Gap of a frustration-free condensate with 5 modes

N bosons with annihilators a, b, c, d, e have the Hamiltonian H/N, where H = B₁†B₁ + B₂†B₂ + B₃†B₃ + B₄†B₄ + B₅†B₅ + B₆†B₆ and
B₁ = ac − b²
B₂ = ad − bc
B₃ = ae − 2bd
B₄ = bd − c²
B₅ = be − 2cd
B₆ = ce − 2d²
Bound the least nonzero level Δ as N → ∞.

All bounds are rounded outwards (lower ones down, upper ones up). The percentage width comes from the printed bounds.

H is a sum of positive terms hᵢⱼ, one for each pair of particles. On monomials in the creation operators it acts by differentiation, and is an integer matrix. It conserves n(b) + 2n(c) + 3n(d) + 4n(e). Two particles: H = [[1,−2], [−1,2]] on ac,b²; H = [[1,−1], [−1,1]] on ad,bc; H = [[1,−2,0], [−2,5,−2], [0,−1,2]] on ae,bd,c²; H = [[1,−2], [−2,4]] on be,cd; H = [[1,−4], [−2,8]] on ce,d²; and H = 0 on any other pair. So a pair term has norm 9.

Upper bounds. A condensate φ on which every B vanishes has zero energy. Move one boson to an eigenvector of the weighted sum of ∇B∇Bᵀ/|φ|². That state is an eigenstate of H/N up to an error of order 1/√N, so each nonzero eigenvalue x is at least Δ. For example, by amplitudes a:b:c:d:e,
1:0:0:0:0 has [[0,0,0,0,0], [0,0,0,0,0], [0,0,1,0,0], [0,0,0,1,0], [0,0,0,0,1]], x²(x − 1)³ = 0, so Δ ≤ 1.
0:0:0:0:1 has [[1,0,0,0,0], [0,1,0,0,0], [0,0,1,0,0], [0,0,0,0,0], [0,0,0,0,0]], x²(x − 1)³ = 0, so Δ ≤ 1.
8:4:2:1:1 has [[6,−20,12,0,8], [−20,74,−62,0,−12], [12,−62,101,−44,−6], [0,0,−44,176,−88], [8,−12,−6,−88,84]]/86, x²(159014x³ − 815409x² + 1205204x − 476861) = 0, so Δ ≤ 0.6340.
1:1:1:1:2 has [[6,−7,0,−3,2], [−7,14,−7,0,0], [0,−7,14,−7,0], [−3,0,−7,26,−8], [2,0,0,−8,3]]/8, x²(128x³ − 1008x² + 2408x − 1715) = 0, so Δ ≤ 1.317.
1:2:4:8:32 has [[1104,−560,−12,−120,32], [−560,1376,−572,−180,48], [−12,−572,1349,−914,96], [−120,−180,−914,1109,−148], [32,48,96,−148,21]]/1109, so Δ ≤ 0.8002.

Lower bounds. H² sums products of pair terms that coincide (≥ 0), share one particle (T) or are disjoint (R ≥ 0). If T + tR ≥ κH for n particles and some fixed t, averaging over the n-subsets of N particles gives T + tR(n − 3)/(N − 3) ≥ κH(N − 2)/(n − 2). For large N the left side is at most H², so Δ ≥ κ/(n − 2). For n = 3, κ is the least generalized eigenvalue away from the zero mode. On the classes of connected states on which H acts, leaving out repeated spectra:
a²c,ab²: H = [[2,−2], [−2,2]], T = [[2,−2], [−2,2]], κ = 1
a²d,abc,b³: H = [[2,−1,0], [−2,2,−6], [0,−1,6]], T = [[2,−2,6], [−4,7,−30], [2,−5,24]], κ² − 5κ + 3 = 0, κ = (5 − √13)/2
a²e,abd,ac²,b²c: H = [[2,−2,0,0], [−4,6,−2,−2], [0,−1,4,−2], [0,−1,−2,4]], T = [[2,−4,0,4], [−8,15,−2,−12], [0,−1,10,−8], [4,−6,−8,12]], 3κ³ − 17κ² + 20κ + 6 = 0, κ = −0.2462
abe,acd,b²d,bc²: H = [[2,−2,−4,0], [−2,6,−2,−2], [−2,−1,12,−2], [0,−1,−2,4]], T = [[6,−2,−28,8], [−2,19,−18,−12], [−14,−9,90,−16], [4,−6,−16,12]], 7κ³ − 83κ² + 244κ − 118 = 0, κ = 0.5998
ace,ad²,b²e,bcd,c³: H = [[3,−4,−2,−2,0], [−2,10,0,−1,0], [−1,0,4,−2,0], [−2,−2,−4,10,−6], [0,0,0,−1,6]], T = [[6,−12,0,−6,0], [−6,34,8,−14,6], [0,8,10,−16,12], [−6,−28,−32,67,−54], [0,2,4,−9,24]], 17κ⁴ − 236κ³ + 1032κ² − 1671κ + 738 = 0, κ = 0.6948
ade,bce,bd²,c²d: H = [[2,−1,−4,0], [−1,3,−4,−4], [−2,−2,18,−2], [0,−2,−2,10]], T = [[6,5,−52,8], [5,10,−36,−24], [−26,−18,210,−34], [4,−12,−34,66]], 17κ³ − 301κ² + 1151κ + 349 = 0, κ = −0.2821
ae²,bde,c²e,cd²: H = [[2,−2,0,0], [−4,6,−2,−4], [0,−1,4,−4], [0,−2,−4,16]], T = [[2,−4,0,8], [−8,18,10,−60], [0,5,10,−40], [8,−30,−40,168]], 3κ³ − 35κ² + 29κ + 15 = 0, κ = −0.3579
be²,cde,d³: H = [[2,−2,0], [−4,5,−12], [0,−2,24]], T = [[2,−4,24], [−8,28,−240], [8,−40,384]], κ² − 17κ + 12 = 0, κ = (17 − √241)/2
That proves nothing.
For n = 4, t = 1, κ is the least generalized eigenvalue away from the zero mode. On the worst classes of connected states on which H acts, leaving out repeated spectra:
a³e,a²bd,a²c²,ab²c,b⁴: H = [[3,−2,0,0,0], [−6,7,−2,−2,0], [0,−1,6,−2,0], [0,−2,−4,5,−12], [0,0,0,−1,12]], T + R = [[6,−8,0,4,0], [−24,32,−4,−16,24], [0,−2,28,−14,24], [12,−16,−28,36,−168], [0,2,4,−14,120]], 4κ⁴ − 79κ³ + 466κ² − 832κ − 112 = 0, κ = −0.1256
the 8 states connected to a²e²: κ = 0.1547
ade²,bce²,bd²e,c²de,cd³: H = [[3,−1,−4,0,0], [−1,5,−4,−4,0], [−4,−4,19,−2,−6], [0,−4,−2,12,−12], [0,0,−2,−4,36]], T + R = [[14,10,−60,8,24], [10,28,−48,−40,72], [−60,−48,270,−8,−276], [8,−40,−8,148,−456], [8,24,−92,−152,1080]], 38κ⁴ − 1951κ³ + 27793κ² − 114516κ + 10060 = 0, κ = 0.08979
ae³,bde²,c²e²,cd²e,d⁴: H = [[3,−2,0,0,0], [−6,7,−2,−4,0], [0,−1,6,−4,0], [0,−4,−8,17,−24], [0,0,0,−2,48]], T + R = [[6,−8,0,8,0], [−24,38,20,−68,96], [0,10,28,−52,96], [24,−68,−104,264,−1344], [0,8,16,−112,1920]], κ⁴ − 55κ³ + 616κ² − 1228κ − 160 = 0, κ = −0.1227
That proves nothing.

Lower bounds on Δ as n grows. Knabe's version uses only the n-particle gap ε and the pair term's norm, and the other columns are κ/(n − 2):
n | largest matrix | gap ε of H ≥ | Knabe (ε − 9)/(n − 2) | t = 0 | t = 1 | t = 100 | seconds
3 | 5 | 2 | none | fails (≈ −0.36) | fails (≈ −0.36) | fails (≈ −0.36) | 0.03
4 | 8 | 2.31 | none | fails (≈ −0.14) | fails (≈ −0.063) | fails (≈ −0.061) | 0.04
5 | 12 | 2.699 | none | fails (≈ −0.0049) | 0.0517 | 0.0539 | 0.1
7 | 24 | 3.642 | none | 0.161 | 0.195 | 0.197 | 0.2
10 | 55 | 5.323 | none | 0.299 | 0.319 | 0.322 | 0.4
15 | 150 | 7.938 | none | 0.394 | 0.407 | 0.422 | 2

So 0.422 ≤ Δ ≤ 0.6340, a width of 33% of the upper bound. A worst state (uncertified) at n = 15, t = 100 has mean composition 83:11:1:1:4%, against 74:19:5:1:1% for the best condensate above.